The best shape of cluster for the pair-hopping model on the kagome lattice at n = 1/3

Spin-½ electrons move on an infinite two-dimensional lattice with sites A, B and C in each cell. Each cell's bonds, with the far end's cell offset in brackets, are A–B, A–C, B–C, B–A(1,0), C–A(0,1), B–C(1,−1). Each site has four bonds.

  H = Σ_bonds [−t T_ij − W P_ij] + Σ_sites U d_i,

with T_ij = Σ_σ (c†_iσ c_jσ + h.c.), n_i = n_i↑ + n_i↓, d_i = n_i↑ n_i↓ and P_ij = c†_i↑ c†_i↓ c_j↓ c_j↑ + h.c. Here t = 1, W = 2 and U = 4. There are n = 1/3 electrons per site, or 1 per cell, and e is the ground-state energy per site.

Which of these clusters of six sites gives the highest lower bound on e? Sites are named by position, so B10 is site B of cell (1,0).
  (a) A00 B00 A01 B01 A10 C10
  (b) A01 B01 B10 C10 A11 C11
  (c) A00 B00 C00 A01 B01 C10
  (d) A00 B00 C00 A01 B01 A10
  (e) B00 C00 A01 B01 A10 C10
  (f) A00 B00 C00 A01 B01 C01
  (g) A01 B01 C01 A02 C10 A11

Bounds are rounded outwards (lower ones down, upper ones up). Gaps come from the printed numbers.

Averaging a ground state over the lattice's symmetries keeps its energy and gives equivalent terms equal means. All sites are equivalent. So if a cluster operator h has the same total coefficient, for each type of term, as one cell of H − μ Σ n_i, then 3e − μ = ⟨h⟩, which is at least the lowest level λ of h over all sectors of particle number and Sᶻ. Each bound has its own best μ, and a cluster's means refer to a mixture of the lowest states of h with the right density. A cell has six bonds, so with the sites numbered as listed, equal weights are:
cluster | bonds | shape | weight of a bond | of a site
(a) | 12 25 34 46 56 | path | 6/5 | 1/2
(b) | 12 24 25 34 45 56 | triangle, three dangling sites | 1 | 1/2
(c) | 12 13 23 34 45 56 | triangle, three dangling sites | 1 | 1/2
(d) | 12 13 23 26 34 45 | triangle, three dangling sites | 1 | 1/2
(e) | 12 15 23 34 46 56 | 6-ring | 1 | 1/2
(f) | 12 13 23 34 45 46 56 | two triangles | 6/7 | 1/2
(g) | 12 13 23 25 26 34 56 | two triangles, one dangling site | 6/7 | 1/2

Upper bounds come from trial states. Uncorrelated sites, filled at random so as to minimize just the on-site terms, have energy 0. A BCS state (on-site pair amplitudes up to 0.16) gives e ≤ −1.1140. Separate strips holding 8/9 of the bonds, in matrix-product states of bond dimension 50, give e ≤ −1.0462. A gap is the distance from a lower bound to −1.1140, relative to the energy 1.1140 gained over the uncorrelated sites.

Each bound is at its best μ. N lists the particle numbers in one optimal mixture, with uncertified probabilities.
cluster | equal weights | optimized weights | gap | N | seconds
(a) | −1.7036 | −1.5193 | 36% | 2 | 0.3
(b) | −1.9368 | −1.5026 | 35% | 2 | 0.3
(c) | −1.7769 | −1.5087 | 35% | 1 (0.005), 2 (0.990), 3 (0.005) | 0.9
(d) | −1.8676 | −1.5053 | 35% | 2 (0.99), others (0.01) | 1
(e) | −1.5190 | −1.5190 | 36% | 2 | 0.2
(f) | −1.5946 | −1.5031 | 35% | 2 | 0.3
(g) | −1.7668 | −1.4990 | 35% | 2 (0.999), others (0.001) | 0.6

Cluster (g) is best after optimization, while with equal weights (e) is best. Reweighting helps (b) most, by 0.4342.

The weights of (a), at μ = −4.32, round to
  h = −1.02(T_12 + T_34)/2 − 2.99(T_25 + T_46)/2 − 1.99 T_56 − 3.59(P_12 + P_34)/2 − 5(P_25 + P_46)/2 − 3.41 P_56 + 3.57(d_1 + d_3)/2 + 4.6(d_2 + d_4)/2 + 3.83(d_5 + d_6)/2 + 0.43(n_1 + n_3)/2 + 4.33(n_2 + n_4)/2 + 8.2(n_5 + n_6)/2.
With 0, 1, 2, … electrons the lowest levels are about 0.00, −0.02, −0.238, −0.09, 0.32, 1.50, 3.07, 6.03, 8.85, 14.41, 19.68, 29.36, 37.92. The proved minimum gives e ≥ [−0.2377 − 4.32]/3 ≥ −1.5193.

The weights of (b), at μ = −3.22, round to
  h = −2.33(T_12 + T_34 + T_56)/3 − 3.67(T_24 + T_25 + T_45)/3 − 6.47(P_12 + P_34 + P_56)/3 − 5.53(P_24 + P_25 + P_45)/3 + 5.45(d_1 + d_3 + d_6)/3 + 6.55(d_2 + d_4 + d_5)/3 + 0.05(n_1 + n_3 + n_6)/3 + 9.61(n_2 + n_4 + n_5)/3.
The levels are about 0.00, −0.47, −1.288, −1.273, −1.21, −0.47, 0.40, 2.90, 5.13, 11.34, 16.52, 24.59, 31.32. The proved minimum gives e ≥ [−1.2877 − 3.22]/3 ≥ −1.5026.

For (g), at μ = −4.3, h is the sum over rows of the coefficient times the average of the operators.
operators | equal share | mean at equal shares (uncertified) | optimized coefficient, rounded
T_ij, total −6:
  T_12 | 1/7 | 0.88 | −1.31
  T_13 | 1/7 | 0.65 | −0.23
  T_23 | 1/7 | 0.97 | −1.55
  T_25, T_26 | 2/7 | 0.81 | −2.67
  T_34 | 1/7 | 0.25 | −0.2
  T_56 | 1/7 | 0.50 | −0.04
d_i, total 12:
  d_1 | 1/6 | 0.07 | 0.7
  d_2 | 1/6 | 0.19 | 0.67
  d_3 | 1/6 | 0.09 | 3.73
  d_4 | 1/6 | 0.01 | 3.34
  d_5, d_6 | 1/3 | 0.06 | 3.56
P_ij, total −12:
  P_12 | 1/7 | 0.22 | −1.44
  P_13 | 1/7 | 0.15 | −0.63
  P_23 | 1/7 | 0.25 | −2.09
  P_25, P_26 | 2/7 | 0.20 | −3.97
  P_34 | 1/7 | 0.05 | −2.94
  P_56 | 1/7 | 0.11 | −0.93
n_i, total 12.9:
  n_1 | 1/6 | 0.32 | 1.54
  n_2 | 1/6 | 0.72 | 6.77
  n_3 | 1/6 | 0.38 | 2.11
  n_4 | 1/6 | 0.05 | −0.17
  n_5, n_6 | 1/3 | 0.27 | 2.65
The levels are about 0.00, −0.198, −0.197, −0.193, 1.32, 2.95, 5.02, 7.55, 10.30, 14.16, 18.97, 28.79, 37.80. The proved minimum gives e ≥ [−0.1977 − 4.3]/3 ≥ −1.4993. A separate certificate, not shown, has less rounded coefficients, and its own minimum over all particle numbers gives −1.4990. Equal weights let ⟨T_23⟩ exceed ⟨T_34⟩ by 0.72, and the optimum brings both to about 0.63.

The gap 0.3850 of (g) splits among the terms of H by the difference of their uncertified means:
term | coefficient per site | mean in the bound | in the best trial state | part of the gap
T_ij | −2 | 0.6319 | 0.4997 | 0.264
d_i | 4 | 0.0588 | 0.0530 | −0.023
P_ij | −4 | 0.1176 | 0.0817 | 0.144

Two shapes can share H, each adding its own λ. Pairing (g) with (a), (b), (c), (d), (e) or (f) gains nothing at this precision.

Result: −1.4990 ≤ e ≤ −1.1140, a gap of 35%. The lower bound comes from the separate certificate for cluster (g).

With U and W set to zero, the optimized bounds become (a) −1.3334, (b) −1.3334, (c) −1.3334, (d) −1.3334, (e) −1.3334, (f) −1.3334 and (g) −1.3334, so now (a), (b), (c), (d), (e), (f) and (g) tie for best.